Is Seidl's plan optimal for five electrons with a softened Coulomb repulsion?

On a continuous line, the unit cells from x = 0 to 13 have constant densities ρ = A 0.1, B 0.1, C 0.2, D 0.2, E 0.3, F 0.3, G 0.5, H 0.7, J 0.9, K 0.6, L 0.5, M 0.3, P 0.3. Pairs at distance d repel with w = 1/√(d² + 2.25). V is the least mean repulsion of any plan, a joint distribution of the 5 positions with density ρ.

Bounds on V are rounded outwards (lower ones down, upper ones up), and percentages come from the printed numbers. Numbers after “at least” are rounded down, and those after “within” up, as is the constant κ.

With ∫xρ = 38.7 and ∫x²ρ ≈ 340.867, the mean d² of a pair is at most (1/2)(340.867 − 1497.69/5) ≈ 20.66, which would need a fixed centre of mass. As w is falling and convex in d², V ≥ 2.089.

The running totals of ρ are 0.1, 0.2, 0.4, 0.6, 0.9, 1.2, 1.7, 2.4, 3.3, 3.9, 4.4, 4.7, 5. Seidl's plan puts particles where they reach t, t + 1, t + 2, t + 3 and t + 4, for t uniform in (0, 1), moving linearly through
t | positions | repulsion, at the unrounded positions
0 | 0, 5.33, 7.43, 8.67, 10.2 | 2.679
0.1 | 1, 5.67, 7.57, 8.78, 10.4 | 2.771
0.2 | 2, 6, 7.71, 8.89, 10.6 | 2.884
0.3 | 2.5, 6.2, 7.86, 9, 10.8 | 2.927
0.4 | 3, 6.4, 8, 9.17, 11 | 2.968
0.6 | 4, 6.8, 8.22, 9.5, 11.67 | 2.998
0.7 | 4.33, 7, 8.33, 9.67, 12 | 2.997
0.9 | 5, 7.29, 8.56, 10, 12.67 | 2.990
1 | 5.33, 7.43, 8.67, 10.2, 13 | 2.990
Integrating over t gives V ≤ 2.9333. The plan would be optimal if w were convex in d, but w is concave below d ≈ 1.06. The tangent at d = 1.91 stays under w down to 0, and using it on that stretch makes w convex and gives V ≥ 2.9152. The two differ because neighbours come within 1.15.

A plan on cell centres becomes a continuous one, with the same distances, when all particles slide together across their cells. This one gives V ≤ 2.988:
probability | cells | d | repulsion, rounded
0.1 | AFHJL | 5, 7, 8, 10, 2, 3, 5, 1, 3, 2 | 2.696
0.1 | BFHJL | 4, 6, 7, 9, 2, 3, 5, 1, 3, 2 | 2.788
0.1 | CGHKL | 4, 5, 7, 8, 1, 3, 4, 2, 3, 1 | 3.028
0.1 | CGJJL | 4, 6, 6, 8, 2, 2, 4, 0, 2, 2 | 3.181
0.2 | DGJKM | 3, 5, 6, 8, 2, 3, 5, 1, 3, 2 | 2.917
0.1 | EGJKP | 2, 4, 5, 8, 2, 3, 6, 1, 4, 3 | 2.895
0.1 | EHHKM | 3, 3, 5, 7, 0, 2, 4, 2, 4, 2 | 3.262
0.1 | EHJKP | 3, 4, 5, 8, 1, 2, 5, 1, 4, 3 | 3.080
0.1 | FHJLP | 2, 3, 5, 7, 1, 3, 5, 2, 4, 2 | 3.108

For a lower bound, take any plan and round each coordinate up or down at random, independently and without bias, to a mesh of spacing h. That adds a variance of h²/6 on average, so if w″ ≤ κ the repulsion rises by at most κh²/6 for each pair, or 5κh²/3 in all. Here w″ peaks at d² = 3.375, and κ = 0.06 suffices. Whatever the plan, each cell's weight goes equally to its ends, giving node occupations m. So for any potential u on the nodes, the rounded plan costs at least the mesh bound, Σmu + min(repulsion − Σu), minimized over all their configurations. For h = 1, with an optimal u rounded:
x = 0, 1, 2, 3, 4, 5, 6, 7, 8, 9, 10, 11, 12, 13: m = 0.05, 0.1, 0.15, 0.2, 0.25, 0.3, 0.4, 0.6, 0.8, 0.75, 0.55, 0.4, 0.3, 0.15; u = 0, 0.076, 0.17, 0.3, 0.453, 0.666, 0.897, 1.132, 1.212, 1.19, 1.014, 0.702, 0.468, 0.277
Rounded down, Σmu is 4.3267 and the minimum is −1.3842, with particles at 3, 6, 8, 9 and 11.

Finer meshes, with upper bounds from sliding plans across cells of side h (the best of which stands for V in gap/V), give
h | nodes | mesh bound | 5κh²/3, rounded up | V ≥ | V ≤ | gap/V | time
1 | 14 | 2.942 | 0.100 | 2.842 | 2.988 | 5.0% | 0.04 s
1/2 | 27 | 2.936 | 0.025 | 2.911 | 2.947 | 1.2% | 0.2 s
1/4 | 53 | 2.9337 | 0.0063 | 2.9274 | 2.9365 | 0.31% | 3 s

The best of these bounds are 2.9274 ≤ V ≤ 2.9333, so Seidl's plan is within 0.21%, but not proved optimal. Changing the range in w = 1/√(d² + s), and taking the better of the mesh h = 1/4 and the bounds from Seidl's plan:
s | V ≥ | V ≤ | Seidl's plan | which is
0.25 | 3.5270 | 3.5271 | 3.5271 | optimal, as the tangent at d = 0.64 leaves w unchanged at all its distances
1 | 3.24378 | 3.24431 | 3.24431 | within 0.017%, but not proved optimal
6.25 | 2.398969 | 2.401600 | 2.401659 | too high by at least 0.0024%
20.25 | 1.7100 | 1.7109 | 1.7158 | too high by at least 0.28%